BHe⁶⁺ at a bond length of 0.8, lowest π state: a lower bound from the local energy, built term by term

An electron moves around two fixed nuclei on the z axis: A, of charge 5, at z = −0.4, and B, of charge 2, at z = 0.4. The boron nucleus is A, not B. The electron's distances are a from A and b from B. E is the lowest level with angular momentum 1 about the z axis. In atomic units, without the constant Coulomb energy between A and B,
  H = −∇²/2 + V, with V = −5/a − 2/b.
A large variational calculation gives E ≈ −5.07860 (computed), and the continuum for this symmetry starts at 0. The task is to prove a lower bound without a basis set.

Use the prolate spheroidal coordinates λ = 5(a + b)/4 and μ = 5(a − b)/4, and let p = λ² − μ², so that λ ≥ 1, −1 ≤ μ ≤ 1 and V = 15μ/(2p) − 35λ/(2p). The lowest state is unique and has no nodes beyond those that its symmetry forces, so it is χ times a function of λ and μ, where χ = x + iy. As ∇²χ = 0, ∇²(χf) = χΔf, where Δf = ∇²f + 2∇χ·∇f/χ. Then
  |∇λ|² = 25(λ² − 1)/(4p), |∇μ|² = 25(1 − μ²)/(4p), ∇λ·∇μ = 0, Δλ = 25λ/p, Δμ = −25μ/p.

The local energy of φ = χ exp(−S) is
  W = Hφ/φ = V + ΔS/2 − |∇S|²/2.
For any state ψ of this form, integration by parts gives ⟨ψ|H − W|ψ⟩ = ∫|∇ψ − ψ∇φ/φ|²/2 ≥ 0, so E ≥ inf W (Barta's inequality). Here S must be finite inside the region. It may have cusps, but no kink across a surface, which would add a delta function to W. W is concave in the coefficients of S, so optimizing them is a convex problem with one constraint for each configuration, and only a few constraints are active. Adding a multiple of f to S changes W at the rate Δf/2 − ∇S·∇f. It can raise the best bound by at most its coefficient times the sum of these rates, weighted by the active constraints' Lagrange multipliers. Limits are for ε → 0⁺. Where W diverges, the constraint is that its leading coefficient is not negative, and the rates are those of that coefficient. The rates use the printed coefficients. Multipliers and optimized values are only computed. The multipliers add up to 1, apart from those where W diverges, and negligible ones are left out. “Proved” means that W ≥ the bound, with its denominators cleared, was verified rigorously for all configurations by Bernstein subdivision. Proved bounds are rounded down, and the gaps and their percentages come from the bounds and E as printed.

Start with S = αλ + βμ, for which
  W = −25α²(λ² − 1)/(8p) − 25β²(1 − μ²)/(8p) + 5(5α − 7)λ/(2p) + 5(3 − 5β)μ/(2p).
With β = 0.6 and α = 1.4, E ≥ −6.13 is proved, which leaves a gap of 1.1 to the computed E.
At the optimum, the active constraints are:
  (1) λ = 3, μ = 1 (on the axis, 0.80 from B): W = −25α²/8 + 75α/16 − 25β/16 − 45/8, multiplier 1
  (2) λ = 1, μ = ε − 1 (at A): εW → 25α/4 + 25β/4 − 25/2, multiplier 0.45
  (3) λ = 1 + ε, μ = 1 (at B): εW → 25α/4 − 25β/4 − 5, multiplier 0.2
Constraint (1) lies on μ = 1, where
  W = −25α²/8 + 5(3 − 5β)/(2(λ² − 1)) + 5(5α − 7)λ/(2(λ² − 1)).

Each new term comes from a scan of simple ones, with constants sized from the variational wave function. Every candidate in turn is added, with all the coefficients roughly optimized, and one is picked by how much of the gap it closes, with a penalty for a long Δf. The other candidates shown are sampled afterwards, favouring those that gain, but leaving out any that beat it or nearly tie. Pairs of the candidates shown are tried too, though some may be skipped. A pair is kept only if it looks clearly better than those tried that include the term picked and have no tiny coefficient. The search also tries dropping a term that it added earlier, or changing any constant in it. These tries are reported only when they are adopted.

Round 1. About 40 candidates are tried for a term γf, including these:
  f = ln(1 + λ + μ), Δf = (100(λ − μ)/(1 + λ + μ) + 25(μ² − λ²)/(1 + λ + μ)²)/(4p).
  f = ln(2 + λ + μ), Δf = (100(λ − μ)/(2 + λ + μ) + 25(μ² − λ²)/(2 + λ + μ)²)/(4p).
  f = ln(4 − μ), Δf = (100μ/(4 − μ) − 25(1 − μ²)/(4 − μ)²)/(4p).
  f = λ², Δf = 25(5λ² − 1)/(2p). It makes ε²W → −25γ²/2 at λ = 1/ε + 1, μ = 0, so γ = 0.
  f = ln(1.5 − μ), Δf = (100μ/(1.5 − μ) − 25(1 − μ²)/(1.5 − μ)²)/(4p).
  f = μ⁴, Δf = 25(3μ² − 7μ⁴)/p.
With all the coefficients optimized again:
  f | rates at (1), (2), (3) | weighted sum | best γ | bound
  ln(1 + λ + μ) | −1.3, 13, 0 | 4.6 | no gain (meaning under about 1% of what is left to gain)
  ln(2 + λ + μ) | −1.0, 6.3, 0 | 1.8 | no gain
  ln(4 − μ) | 0.52, −1.3, 2.1 | 0.36 | 4.0 | −5.14
  ln(1.5 − μ) | 3.1, −2.5, 13 | 4.6 | 0.82 | −5.19
  μ⁴ | −6.3, −25, −25 | −23 | −0.10 | −5.36
Keep ln(4 − μ), so that S = αλ + βμ + γ ln(4 − μ).
With γ = 3.9, β = 1.626 and α = 1.21, E ≥ −5.145 is proved, which leaves a gap of 0.066.
At the optimum, the active constraints are:
  (1) λ = 2.12, μ = −0.58 (0.62 from A): multiplier 0.62
  (2) λ = 2.12, μ = 0.31 (0.72 from B): multiplier 0.38

Round 2. About 40 candidates are tried for a term δf, including these:
  f = λ/(3 + λ), Δf = (100λ/(3 + λ) + 50(1 − 3λ²)/(3 + λ)² + 50(λ³ − λ)/(3 + λ)³)/(4p).
  f = ln(20 + λ² − μ²), Δf = (100(λ² − μ² − λ⁴ + μ⁴)/(20 + λ² − μ²)² − 50(2 − 5λ² − 5μ²)/(20 + λ² − μ²))/(4p).
  f = 1/(1.5 − μ), Δf = (50(1 − μ²)/(1.5 − μ)³ − 100μ/(1.5 − μ)²)/(4p).
  f = ln(20 + λ²), Δf = (50(5λ² − 1)/(20 + λ²) + 100(λ² − λ⁴)/(20 + λ²)²)/(4p).
  f = ln(1.3 + μ), Δf = (25(μ² − 1)/(1.3 + μ)² − 100μ/(1.3 + μ))/(4p).
  f = μ⁵, Δf = 125(μ³ − 2μ⁵)/p.
  f = ln(λ² + μ²), Δf = 25(2 + 3λ² + 3μ²)/(2(λ² + μ²)²).
With all the coefficients optimized again:
  f | rates at (1), (2) | weighted sum | best δ | bound
  λ/(3 + λ) | −0.12, −0.11 | −0.12 | −0.52 | −5.085
  ln(20 + λ² − μ²) | 0.14, 0.12 | 0.13 | 0.42 | −5.092
  1/(1.5 − μ) | 0.34, −0.38 | 0.066 | no gain
  ln(20 + λ²) | 0.14, 0.13 | 0.14 | 0.46 | −5.086
  ln(1.3 + μ) | 0.39, −1.2 | −0.21 | no gain
  μ⁵ | −1.4, 0.31 | −0.75 | no gain
  ln(λ² + μ²) | −0.98, −0.97 | −0.98 | −0.034 | −5.111
Keep λ/(3 + λ), so that S = αλ + βμ + γ ln(4 − μ) + δλ/(3 + λ).
With δ = −0.52, γ = 3.87, β = 1.617 and α = 1.2657, E ≥ −5.0854 is proved, which leaves a gap of 0.0068.
At the optimum, the active constraints are:
  (1) λ = 1.87, μ = −0.59 (0.51 from A): multiplier 0.491
  (2) λ = 1.87, μ = 0.31 (0.62 from B): multiplier 0.3
  (3) λ = 6.1, μ = 0.3 (2.3 from B): multiplier 0.2
  (4) λ = 6, μ = −0.6 (2.2 from A): multiplier 0.009

Round 3. About 35 candidates are tried for a term ηf, including these:
  f = ln(2 + λ²), Δf = (50(5λ² − 1)/(2 + λ²) + 100(λ² − λ⁴)/(2 + λ²)²)/(4p).
  f = ln(5 + λ + μ), Δf = (100(λ − μ)/(5 + λ + μ) + 25(μ² − λ²)/(5 + λ + μ)²)/(4p).
  f = ln(1.3 + μ).
  f = ln(5 + λ²), Δf = (50(5λ² − 1)/(5 + λ²) + 100(λ² − λ⁴)/(5 + λ²)²)/(4p).
  f = μ⁴.
  f = ln(2 − μ²), Δf = (50(5μ² − 1)/(2 − μ²) + 100(μ⁴ − μ²)/(2 − μ²)²)/(4p).
With all the coefficients optimized again:
  f | rates at (1), (2), (3), (4) | weighted sum | best η | bound
  ln(2 + λ²) | 0.76, 0.70, −1.9, −1.9 | 0.19 | 0.025 | −5.0810
  ln(5 + λ + μ) | 0.37, −0.16, −0.53, −0.55 | 0.023 | 0.025 | −5.0849
  ln(1.3 + μ) | 0.61, −1.6, −0.15, 0.062 | −0.21 | −0.0015 | −5.0847
  ln(5 + λ²) | 0.75, 0.70, −1.7, −1.7 | 0.22 | 0.027 | −5.0818
  μ⁴ | 1.6, 0.71, 0.062, 0.14 | 1.0 | 0.00083 | −5.0843
  ln(2 − μ²) | −0.16, −0.28, −0.029, −0.0082 | −0.17 | −0.0027 | −5.0846
Keep ln(2 + λ²), so that S = αλ + βμ + γ ln(4 − μ) + δλ/(3 + λ) + η ln(2 + λ²).
With η = 0.025, δ = −0.616, γ = 3.87, β = 1.617 and α = 1.25957, E ≥ −5.0811 is proved, which leaves a gap of 0.0025.
At the optimum, the active constraints are:
  (1) λ = 2.91, μ = −0.59 (0.93 from A): multiplier 0.51
  (2) λ = 1.52, μ = −0.59 (0.37 from A): multiplier 0.19
  (3) λ = 1.5, μ = 0.3 (0.48 from B): multiplier 0.16
  (4) λ = 2.9, μ = 0.3 (1.0 from B): multiplier 0.14

Round 4. About 30 candidates are tried for a term ζf, including these:
  f = μ⁵.
  f = μ³, Δf = 75(μ − 3μ³)/(2p).
  f = ln(1.3 + μ).
  f = μ⁴.
  f = 1/(2 + μ), Δf = (100μ/(2 + μ)² + 50(1 − μ²)/(2 + μ)³)/(4p).
  f = μ⁶, Δf = 75(5μ⁴ − 9μ⁶)/(2p).
  f = ln(5 + λ + μ).
With all the coefficients optimized again:
  f | rates at (1), (2), (3), (4) | weighted sum | best ζ | bound
  μ⁵ | −0.72, −3.0, 0.58, 0.15 | −0.82 | −0.00059 | −5.08053
  μ³ | −0.35, −1.4, 1.5, 0.39 | −0.15 | −0.00040 | −5.08095
  ln(1.3 + μ) | 0.23, 0.97, −2.5, −0.66 | −0.19 | −0.0015 | −5.08067
  μ⁴ | 0.62, 2.6, 1.1, 0.28 | 1.0 | 0.00083 | −5.08025
  1/(2 + μ) | −0.083, −0.34, 0.83, 0.22 | 0.057 | 0.0064 | −5.08067
  μ⁶ | 0.69, 2.9, 0.27, 0.071 | 0.96 | 0.00045 | −5.08058
  ln(5 + λ + μ) | −0.334, 1.07, 0.102, −0.446 | −0.013 | no gain
Keep μ⁴, so that S = αλ + βμ + γ ln(4 − μ) + δλ/(3 + λ) + η ln(2 + λ²) + ζμ⁴.
With ζ = 0.0008, η = 0.025, δ = −0.617, γ = 3.89, β = 1.62156 and α = 1.25953, E ≥ −5.08031 is proved, which leaves a gap of 0.0017.
At the optimum, the active constraints are:
  (1) λ = 2.9, μ = −0.62 (0.91 from A): multiplier 0.48
  (2) λ = 1.52, μ = 0.19 (0.53 from B): multiplier 0.23
  (3) λ = 2.9, μ = 0.2 (1.1 from B): multiplier 0.16
  (4) λ = 1.5, μ = −0.62 (0.35 from A): multiplier 0.11
  (5) λ = 1.5, μ = −1 (on the axis, 0.20 from A): multiplier 0.02
Constraint (5) lies on μ = −1, where
  W = 25η/(4(2 + λ²)) + 25ηλ²/((2 + λ²)(λ² − 1)) − 25ηλ²/(2(2 + λ²)²) + 25δλ/(2(3 + λ)(λ² − 1)) − 25δ/(4(3 + λ)²) − 25δλ²/(2(3 + λ)²(λ² − 1)) + 25δλ/(4(3 + λ)³) + 5(5β − γ − 20ζ − 3)/(2(λ² − 1)) + 5(5α − 7)λ/(2(λ² − 1)) − 25(α + 2ηλ/(2 + λ²) + δ/(3 + λ) − δλ/(3 + λ)²)²/8.

Round 5. About 30 candidates are tried for a term κf, including these:
  f = ln(2 + μ), Δf = (25(μ² − 1)/(2 + μ)² − 100μ/(2 + μ))/(4p).
  f = 1/(1.3 + μ), Δf = (100μ/(1.3 + μ)² + 50(1 − μ²)/(1.3 + μ)³)/(4p).
  f = 1/(2 + μ).
  f = ln(5 + λ + μ).
  f = ln(1.3 + μ).
With all the coefficients optimized again:
  f | rates at (1), (2), (3), (4), (5) | weighted sum | best κ | bound
  ln(2 + μ) | 0.30, −1.5, −0.40, 1.3, 10 | 0.078 | 0.034 | −5.07931
  1/(1.3 + μ) | 0.24, 2.0, 0.54, 1.0, −110 | −1.4 | −0.000063 | −5.08022
  1/(2 + μ) | −0.13, 0.80, 0.22, −0.55, −10 | −0.10 | −0.026 | −5.07917
  ln(5 + λ + μ) | −0.324, 0.146, −0.436, 1.21, 3.09 | 0.0032 | no gain
  ln(1.3 + μ) | 0.35, −2.4, −0.64, 1.5, 33 | 0.34 | 0.010 | −5.07950
Keep 1/(2 + μ), so that S = αλ + βμ + γ ln(4 − μ) + δλ/(3 + λ) + η ln(2 + λ²) + ζμ⁴ + κ/(2 + μ).
With κ = −0.026, ζ = 0.0037, η = 0.025, δ = −0.617, γ = 3.7285, β = 1.57629 and α = 1.25931, E ≥ −5.07919 is proved, which leaves a gap of 0.00059.

In all, S = 1.25931λ + 1.57629μ + 3.7285 ln(4 − μ) − 0.617λ/(3 + λ) + 0.025 ln(2 + λ²) + 0.0037μ⁴ − 0.026/(2 + μ)
gives E ≥ −5.07919. The gap is 0.056% of the first one, and 0.012% of the binding energy. Optimized, all the terms give −5.07917, and leaving out one that was added earlier would give:
  without ln(4 − μ): −5.255
  without λ/(3 + λ): −5.112
  without ln(2 + λ²): −5.0833
  without μ⁴: −5.0807